Random springs in a harmonic hexagonal diamond lattice: the zero-point energy

Atoms of mass 1 on the infinite hexagonal diamond lattice (puckered honeycomb layers, joined by axial bonds) have one displacement x each. A site has 3 layer bonds and 1 axial bond. A bond costs ½K(x_i − x_j)², with K = 4 (layer) and 1 (axial). Independently, with probability 1/5, each layer bond has its stiffness multiplied by 1/4.
Bound the quantum ground-state energy per atom, e, with ħ = 1.

Bounds and ranges, including those in percent, are rounded outwards (lower ends down, upper ends up). Gaps and other percentages come from the printed bounds.

Let ξ = 1 or 1/4 be the factor on a layer bond's stiffness, so that ξ_k = ⟨ξᵏ⟩ = 0.85, 13/16, 0.803125, 205/256. With D the force-constant matrix in mass-weighted coordinates, e = ½ tr √D per atom. This is 1.72062 to 1.72075 if every ξ = 1, and 0.96175 to 0.96181 if every ξ = 1/4. It is jointly concave in the ξ's and, as a trace norm, jointly convex in their square roots. By Jensen's inequality, the uniform crystal with ξ = 0.85 gives e ≤ 1.5990, and that with ξ = 0.81 = ⟨√ξ⟩² gives e ≥ 1.5647. Raising one ξ lowers D^(−1/2), and with it the slope of e in any other, so e is also concave in the probability. Two pure domains thus give e ≥ 4/5 × 1.72062 + 1/5 × 0.96175 ≥ 1.5688.

At most μ₀ = 1 mode per atom can have ω > 0. The moments μ_k = tr Dᵏ per atom are sums over closed walks on the springs. Staying on one has the weight K(1/m_i + 1/m_j), and stepping to another at the same atom ±K/m. Using one layer bond j times brings a factor ξ_j:
μ₁ = 1 + 12ξ₁ = 11.2
μ₂ = 2 + 24ξ₁ + 96ξ₂ + 96ξ₁² = 169.76
μ₃ = 4 + 72ξ₁ + 288ξ₂ + 288ξ₁² + 768ξ₃ + 2304ξ₁ξ₂ + 384ξ₁³ = 2951.104
μ₄ = 8 + 192ξ₁ + 960ξ₂ + 1248ξ₁² + 3072ξ₃ + 9216ξ₁ξ₂ + 1536ξ₁³ + 6144ξ₄ + 24576ξ₁ξ₃ + 13824ξ₂² + 21504ξ₁²ξ₂ = 55074.656

Now 2e sums ω over the modes, and μ_k sums ω²ᵏ. By Hölder's inequality, e ≤ ½√(μ₀μ₁) ≤ 1.6734 and e ≥ ½√(μ₁³/μ₂) ≥ 1.4383. Polynomials that are nonnegative for ω ≥ 0 and have no odd power beyond ω, summed over the modes, do better:
(ω − 2)²(ω − 4)²(ω² + 12ω + 44) = ω⁶ − 48ω⁴ + 1200ω² − 3456ω + 2816 ≥ 0, so 6912e ≤ 2816μ₀ + 1200μ₁ − 48μ₂ + μ₃, or e ≤ 1.6000.
ω(ω − 3)²(ω − 4)²(61ω³ + 854ω² + 4309ω + 8232) = 61ω⁸ − 3194ω⁶ + 64621ω⁴ − 762480ω² + 1185408ω ≥ 0, so 2370816e ≥ 762480μ₁ − 64621μ₂ + 3194μ₃ − 61μ₄, or e ≥ 1.5336.

Such polynomials with n double roots need the moments up to μ_2n, and the best roots are Gauss nodes. The moments are exact, from an expansion in the fluctuations of ξ with the listed number of terms.
n | μ_2n/μ_(2n−1) | terms | e ≥ | e ≤ | gap/upper bound | seconds from n − 1 to n
2 | 18.7 | 80 | 1.547 | 1.595 | 3.0% | 0.002
3 | 20.1 | 526 | 1.5712 | 1.5869 | 0.99% | 0.004
4 | 20.9 | 3284 | 1.5783 | 1.5849 | 0.42% | 0.01
5 | 21.4 | 20169 | 1.5810 | 1.5842 | 0.20% | 0.06
6 | 21.9 | 122161 | 1.58218 | 1.58392 | 0.11% | 0.5
7 | 22.2 | 733656 | 1.58276 | 1.58378 | 0.064% | 4
In all, 1.58276 ≤ e ≤ 1.58378.

The random mixture lies 0.87% to 0.96% above two pure domains. At other probabilities, with n = 6:
probability | μ₁ | μ₂ | e ≥ | e ≤ | excess over domains
0.1 | 12.1 | 193.34 | 1.65179 | 1.65338 | 0.4% to 0.6%
0.25 | 10.75 | 158.375 | 1.54668 | 1.54849 | 1.0% to 1.2%
0.5 | 8.5 | 105.5 | 1.36214 | 1.36434 | 1.5% to 1.8%
0.75 | 6.25 | 59.375 | 1.16625 | 1.16871 | 1.2% to 1.5%
0.9 | 4.9 | 34.94 | 1.04389 | 1.04604 | 0.5% to 0.9%